Three spin-½ fermions on a ring with a barrier

Three spin-½ fermions (ħ = m = 1) move in the continuum on a ring of circumference 6, with −3 ≤ x ≤ 3, in the potential v(x) = 2χ[−0.5, 0.5], where χ is 1 on its interval and 0 elsewhere. They have the Rydberg-dressed repulsion w(r) = 2/[1 + r⁶] along the chord r = (6/π)|sin(πΔx/6)|. E is the lowest doublet without flux. What does a flux Φ of half a quantum do?

Bounds, including those on w and one-particle levels, are rounded outwards (lower ones down, upper ones up). Gaps come from the printed numbers.

The lowest one-particle levels are:
Φ | orbital | free wavenumber | energy to first order in v | certified at least
0 | 1 | 0 | 0 + 0.333 | 0.123
0 | 2, 3 | ±(1/3)π | 0.548 + 0.333 ± 0.276 | 0.593, 1.065
0 | 4, 5 | ±(2/3)π | 2.193 + 0.333 ± 0.138 | 2.355, 2.795
½ | 1, 2 | ±(1/6)π | 0.137 + 0.333 ± 0.318 | 0.148, 0.485
½ | 3, 4 | ±(1/2)π | 1.234 + 0.333 ± 0.212 | 1.330, 1.838
Dropping w gives E ≥ 2 × 0.123 + 0.593 = 0.839, and w ≥ w(6/π) ≥ 0.040 for each of three pairs raises that to 0.959.

A preliminary trial state gives E ≤ 2.45. Bazley's inequality w ≥ P[P(w + c)⁻¹P]⁻¹P − c holds for any projection P and shift c > 0. If P keeps the orbital products with energy under the cutoff 2.45 + 3c, all others stay at or above 2.45, and a finite matrix gives the bound. Projected singly, the pairs in the orbitals (1,1,2), even or odd under exchange, would trade means for harmonic means:
pair | number | ⟨w⟩ | 1/⟨1/(w + 0.3)⟩ − 0.3
(1,1) even | 1 | 0.976 | 0.432
(1,2) odd | 1.5 | 0.786 − 0.530 ≈ 0.256 | 0.131
(1,2) even | 0.5 | 0.786 + 0.530 ≈ 1.316 | 0.772
First order is about 0.839 + 0.976 + 1.5 × 0.256 + 0.5 × 1.316 ≈ 2.857. The cutoff 3.35 keeps twelve doublets and gives 2.172. The best trial state's main configurations in the first eight orbitals have these uncertified weights.
orbitals | energy | in that matrix's lowest state | in the best trial state
(1,1,2) | 2 × 0.123 + 0.593 = 0.839 | 0.8529 | 0.8003
(1,2,3) | 0.123 + 0.593 + 1.065 = 1.781 | 0.0853 | 0.1072
(2,3,3) | 0.593 + 2 × 1.065 = 2.723 | 0.0458 | 0.0388
(1,1,4) | 2 × 0.123 + 2.355 = 2.601 | 0.0160 | 0.0202
(1,2,5) | 0.123 + 0.593 + 2.795 = 3.511 | left out | 0.0118
(1,3,4) | 0.123 + 1.065 + 2.355 = 3.543 | left out | 0.0109
(2,3,5) | 0.593 + 1.065 + 2.795 = 4.453 | left out | 0.0028
all others | – | under 0.0005 | 0.0080

Rayleigh–Ritz gives upper bounds, and gaps are relative to w's effect, 1.60.
c | cutoff | states | lower | upper | gap | time
0.3 | 3.35 | 12 | 2.17 | 2.55 | 24% | 40 ms
1 | 5.45 | 30 | 2.405 | 2.458 | 3.3% | 40 ms
3 | 11.45 | 116 | 2.4343 | 2.4414 | 0.44% | 50 ms
7 | 23.45 | 359 | 2.43904 | 2.43965 | 0.038% | 0.13 s
15 | 47.45 | 1086 | 2.439419 | 2.439506 | 0.0054% | 0.92 s
At the fixed cutoff 23.45, c = 0.35 gives 2.43534, c = 3.5 gives 2.43859, c = 7 gives 2.43904 and c = 7.7 gives only the omitted states' 23.45 − 3 × 7.7 = 0.35. Altogether 2.439419 ≤ E ≤ 2.439506.

The same method encloses the other states.
state | bound without w | main orbitals and weight | lower | upper | minus E
lowest quartet at Φ = 0 | 1.781 | (1,2,3), 97% | 2.756528 | 2.756600 | [0.317022, 0.317181]
lowest doublet at Φ = ½ | 0.781 | (1,1,2), 81% | 2.379344 | 2.379434 | [−0.060162, −0.059985]
lowest quartet at Φ = ½ | 1.963 | (1,2,3), 96% | 2.931471 | 2.931534 | [0.491965, 0.492115]
The flux lowers the ground state by between 0.059985 and 0.060162. The ground state is a doublet at both fluxes.

Other repulsions give:
w | ground state at Φ = 0 | at Φ = ½ | shift
0.2/[1 + r⁶] | doublet [1.03573, 1.03577] | doublet [0.97841, 0.97845] | [−0.05736, −0.05728]
0.5/[1 + r⁶] | doublet [1.31111, 1.31116] | doublet [1.25399, 1.25405] | [−0.05717, −0.05706]
1/[1 + r⁶] | doublet [1.72831, 1.72841] | doublet [1.67126, 1.67136] | [−0.05715, −0.05695]
3/[1 + r⁶] | doublet [3.02218, 3.02253] | doublet [2.95720, 2.95757] | [−0.06533, −0.06461]